Shifting the density of four strictly correlated dipoles on 8 sites of a triangular lattice

A finite lattice model has four dipoles, at most one per site. Along two unit vectors at 60°, the sites are A (0,0), B (1,0), C (2,0), D (0,1), E (1,1), F (2,1), G (0,2), H (1,2):

  A B C
   D E F
    G H

The dipolar pair energy 216/r³ is rounded to w = 216, 42, 27, 12 at squared distances r² = 1, 3, 4, 7. For 0 ≤ x ≤ 0.9 the mean occupations are ρ = A 0.3, B 0.4, C 0.5, D 0.1 + x, E 0.5, F 0.6, G 0.6, H 1 − x. A plan is a mixture of configurations (lists of occupied sites) with these means, and V(x) is the least mean repulsion of any plan.

The pair energies are
    B   C   D   E   F   G   H
A 216  27 216  42  12  27  12
B     216 216 216  42  42  27
C          42 216 216  27  42
D             216  27 216  42
E                 216 216 216
F                      42 216
G                         216

Lower bounds. For a potential u on the sites, let c be the least of repulsion minus summed u over the 70 configurations. Averaging over a plan gives V(x) ≥ c + Σ u_i ρ_i(x), a line of slope u_D − u_H. Each u below is optimal at the stated x, and a configuration that attains c is in brackets.
1. At x = 0, u = (0, 219, 378, 219, 726, 537, 378, 537) has c = 555 − 1641 = −1086 (ACEH) and Σuρ = 1747.5 − 318x, so V ≥ 661.5 − 318x.
2. At x = 0.9, u = (0, 204, 189, 378, 522, 159, 174, 15) has c = 759 − 1089 = −330 (ACDE) and Σuρ = 689.7 + 363x, so V ≥ 359.7 + 363x.
3. Lines 1 and 2 cross at x ≈ 0.44, where u = (0, 219, 204, 234, 423, 204, 234, 219) has c = 555 − 861 = −306 (ACEG) and Σuρ = 906.3 + 15x, so V ≥ 600.3 + 15x.
4. Lines 1 and 3 cross at x ≈ 0.18, where u = (0, 219, 378, 219, 582, 393, 378, 393) has c = 555 − 1353 = −798 (ACEH) and Σuρ = 1445.1 − 174x, so V ≥ 647.1 − 174x.
5. Lines 2 and 3 cross at x ≈ 0.69, where u = (0, 189, 174, 234, 393, 174, 60, 45) has c = 381 − 453 = −72 (ACDH) and Σuρ = 567.9 + 189x, so V ≥ 495.9 + 189x.
6. Lines 3 and 4 cross at x ≈ 0.25, where u = (0, 219, 234, 219, 438, 249, 234, 249) has c = 555 − 921 = −366 (ACEH) and Σuρ = 984.3 − 30x, so V ≥ 618.3 − 30x.
7. Lines 2 and 5 cross at x ≈ 0.78, where u = (0, 204, 189, 249, 393, 159, 45, 15) has c = 759 − 831 = −72 (ACDE) and Σuρ = 534.9 + 234x, so V ≥ 462.9 + 234x.
8. Lines 5 and 7 cross at x ≈ 0.73, where u = (0, 204, 189, 234, 393, 174, 45, 30) has c = 381 − 453 = −72 (ACDH) and Σuρ = 557.4 + 204x, so V ≥ 485.4 + 204x.

Upper bounds. At both ends, and wherever the highest line changes, a plan attains it:
x = 0: 0.4 BFGH + 0.2 ACEH + 0.2 CEGH + 0.1 AEFH + 0.1 CDFH costs 0.4·585 + 0.2·555 + 0.2·933 + 0.1·714 + 0.1·585 = 661.5.
Lines 1 and 4, x = 14.4/144 = 0.1: 0.4 BFGH + 0.2 ACEH + 0.1 AEFG + 0.1 CDEH + 0.1 CDFH + 0.1 CEGH costs 0.4·585 + 0.2·555 + 0.1·555 + 0.1·774 + 0.1·585 + 0.1·933 = 629.7.
Lines 4 and 6, x = 28.8/144 = 0.2: 0.4 BFGH + 0.2 ACEH + 0.2 CDEH + 0.1 AEFG + 0.1 CDFG costs 0.4·585 + 0.2·555 + 0.2·774 + 0.1·555 + 0.1·570 = 612.3.
Lines 6 and 3, x = 18/45 = 0.4: 0.3 AEFG + 0.2 BCGH + 0.2 BDFH + 0.2 CDEH + 0.1 CDFG costs 0.3·555 + 0.2·570 + 0.2·570 + 0.2·774 + 0.1·570 = 606.3.
Lines 3 and 5, x = 104.4/174 = 0.6: 0.2 ACEG + 0.2 BDFG + 0.2 BDFH + 0.2 CDEH + 0.1 AEFG + 0.1 CDFG costs 0.2·555 + 0.2·585 + 0.2·570 + 0.2·774 + 0.1·555 + 0.1·570 = 609.3.
Lines 5 and 8, x = 10.5/15 = 0.7: 0.3 BDFG + 0.2 ACEG + 0.2 CDEH + 0.1 ADEF + 0.1 BDFH + 0.1 CDFG costs 0.3·585 + 0.2·555 + 0.2·774 + 0.1·729 + 0.1·570 + 0.1·570 = 628.2.
Lines 8 and 7, x = 22.5/30 = 0.75: 0.35 BDFG + 0.2 CDEH + 0.15 ACEG + 0.1 ADEF + 0.1 CDFG + 0.05 ACDH + 0.05 BDEF costs 0.35·585 + 0.2·774 + 0.15·555 + 0.1·729 + 0.1·570 + 0.05·381 + 0.05·933 = 638.4.
Lines 7 and 2, x = 103.2/129 = 0.8: 0.4 BDFG + 0.2 CDEH + 0.1 ACDE + 0.1 ACEG + 0.1 ADEF + 0.1 CDFG costs 0.4·585 + 0.2·774 + 0.1·759 + 0.1·555 + 0.1·729 + 0.1·570 = 650.1.
x = 0.9: 0.4 BDFG + 0.2 ACDE + 0.1 ADEF + 0.1 CDEG + 0.1 CDEH + 0.1 CDFG costs 0.4·585 + 0.2·759 + 0.1·729 + 0.1·933 + 0.1·774 + 0.1·570 = 686.4.
Mixing neighbouring plans attains it in between, so V is exact throughout. Its greatest sag below its end-to-end chord is 68.8, and relative to that the largest gap was 126% with 2 lines, 23% with 3 or 4, 10% with 5, 3.2% with 6 and 0.73% with 7.

At a kink two potentials are optimal, so their difference stops a combination of counts n from fluctuating:
x | slope | in every optimal plan
0.1 | −318 → −174 | n(EFH) = 2
0.2 | −174 → −30 | n(ABD) = 1
0.4 | −30 → 15 | n(D) − n(E) − 2n(CH) − 3n(F) = −4
0.6 | 15 → 189 | 5n(AD) − 24n(GH) = −19
0.7 | 189 → 204 | n(BC) − n(GH) = 0
0.75 | 204 → 234 | n(D) − n(FH) = 0
0.8 | 234 → 363 | n(DEG) = 2
For any bias b between 15 and 189, V(x) − bx is least at x = 0.6.